Model of an ion on its carrier and first blue sideband: sixth level of a sector

A doublet (σz = ±1, σ₊ = σ₋† = |↑⟩⟨↓|) couples to an untruncated oscillator a. In units of a's quantum,
H = a†a + σz + 1.5(σ₊ + σ₋) + 0.2(a†σ₊ + aσ₋).
Enclose the sixth-lowest eigenvalue E among the states that H connects to |0,↑⟩ (no quanta).

Bounds are rounded outwards (lower ones down, upper ones up). Gaps come from the printed numbers.

aσ₋ annihilates |0,↑⟩, and σ₋ and a†σ₊ alternately generate |0,↑⟩, |0,↓⟩, |1,↑⟩, |1,↓⟩, |2,↑⟩, …. In this chain d(n) = ⟨n|H|n⟩ and β(n) = ⟨n−1|H|n⟩², counting sites from 0.
|j,↑⟩: d(2j) = j + 1, β(2j) = 0.04j.
|j,↓⟩: d(2j+1) = j − 1, β(2j+1) = 2.25.
Thus d = 1, −1, 2, 0, 3, 1, 4, 2, … and β = 0, 2.25, 0.04, 2.25, 0.08, 2.25, 0.12, 2.25, ….

For any weight q > 0, a link can lower the energy by at most qψ(n)² + (β/q)ψ(n−1)², by a completed square. So H ≥ diag R, with R(n) = d(n) − q(n) − β(n+1)/q(n+1) and q(0) = 0. For the tail, q(2j) = 0.4j and q(2j+1) = 1.5 give
R(2j) = j + 1 − 0.4j − 1.5 = 0.6j − 0.5,
R(2j+1) = j − 1 − 1.5 − 0.1 = j − 2.6.
Beyond site 13, R(n) ≥ R(14) = 3.7 ≥ x = 2.16, so there the pivots of H − x, eliminated inwards by p(n) = d(n) − x − β(n+1)/p(n+1), are at least q(n). From q(14) = 2.8, rounding down:
p(13): 2.84 − 0.28/2.8 → 2.74
p(12): 4.84 − 2.25/2.74 → 4.018
p(11): 1.84 − 0.24/4.018 → 1.78
p(10): 3.84 − 2.25/1.78 → 2.575
p(9): 0.84 − 0.2/2.575 → 0.762
p(8): 2.84 − 2.25/0.762 → −0.113
p(7): −0.16 + 0.16/0.113 → 1.255
p(6): 1.84 − 2.25/1.255 → 0.047
p(5): −1.16 − 0.12/0.047 → −3.714
p(4): 0.84 + 2.25/3.714 → 1.445
p(3): −2.16 − 0.08/1.445 → −2.216
p(2): −0.16 + 2.25/2.216 → 0.855
p(1): −3.16 − 0.04/0.855 → −3.207
p(0): −1.16 + 2.25/3.207 → −0.459
With five negative pivots, Sylvester's law of inertia allows at most five levels below x, so E ≥ 2.16.

Cutting the chain after site 13 can only raise each level (Ritz). At x = 2.162, rounding up:
p(13): 2.838 → 2.838
p(12): 4.838 − 2.25/2.838 → 4.046
p(11): 1.838 − 0.24/4.046 → 1.779
p(10): 3.838 − 2.25/1.779 → 2.574
p(9): 0.838 − 0.2/2.574 → 0.761
p(8): 2.838 − 2.25/0.761 → −0.118
p(7): −0.162 + 0.16/0.118 → 1.194
p(6): 1.838 − 2.25/1.194 → −0.046
p(5): −1.162 + 0.12/0.046 → 1.447
p(4): 0.838 − 2.25/1.447 → −0.716
p(3): −2.162 + 0.08/0.716 → −2.05
p(2): −0.162 + 2.25/2.05 → 0.936
p(1): −3.162 − 0.04/0.936 → −3.204
p(0): −1.162 + 2.25/3.204 → −0.459
Six are negative, so E < 2.162.

Likewise, with more digits and enough sites to converge, for levels 1 to 7:
level | uncoupled | lower | upper
1 | −1 | −1.8150 | −1.8149
2 | 0 | −0.8209 | −0.8208
3 | 1 | 0.1731 | 0.1732
4 | 1 | 1.1671 | 1.1672
5 | 2 | 1.7966 | 1.7967
6 | 2 | 2.1611 | 2.1612
7 | 3 | 2.8026 | 2.8027
Levels 5 and 6 stay at least 0.364 apart.

Levels 5 to 7 have the mean spacing D ≈ 0.503. Each row is a separate certificate, whose pivots keep more digits than the worked ones.
last site kept | lower (pivots) | upper (chain cut there) | gap/D | time
5 | 0.40 (tail) | 3.83 | 6.8 | 3 ms
6 | 0.40 (tail) | 3.74 | 6.6 | 3 ms
8 | 1.40 (tail) | 2.81 | 2.8 | 3 ms
10 | 2.155 | 2.181 | 0.052 | 3 ms
13 | 2.1611661 | 2.1611730 | 1.4e-5 | 3 ms
15 | 2.161169352 | 2.161169364 | 2.4e-8 | 3 ms
(tail): set by the least R further out.

The uncertified eigenvector's largest weights are 74.3% on |4,↓⟩, 19.1% on |4,↑⟩ and 2.2% on |5,↑⟩, with ⟨a†a⟩ ≈ 4.01 and ⟨σz⟩ ≈ −0.550.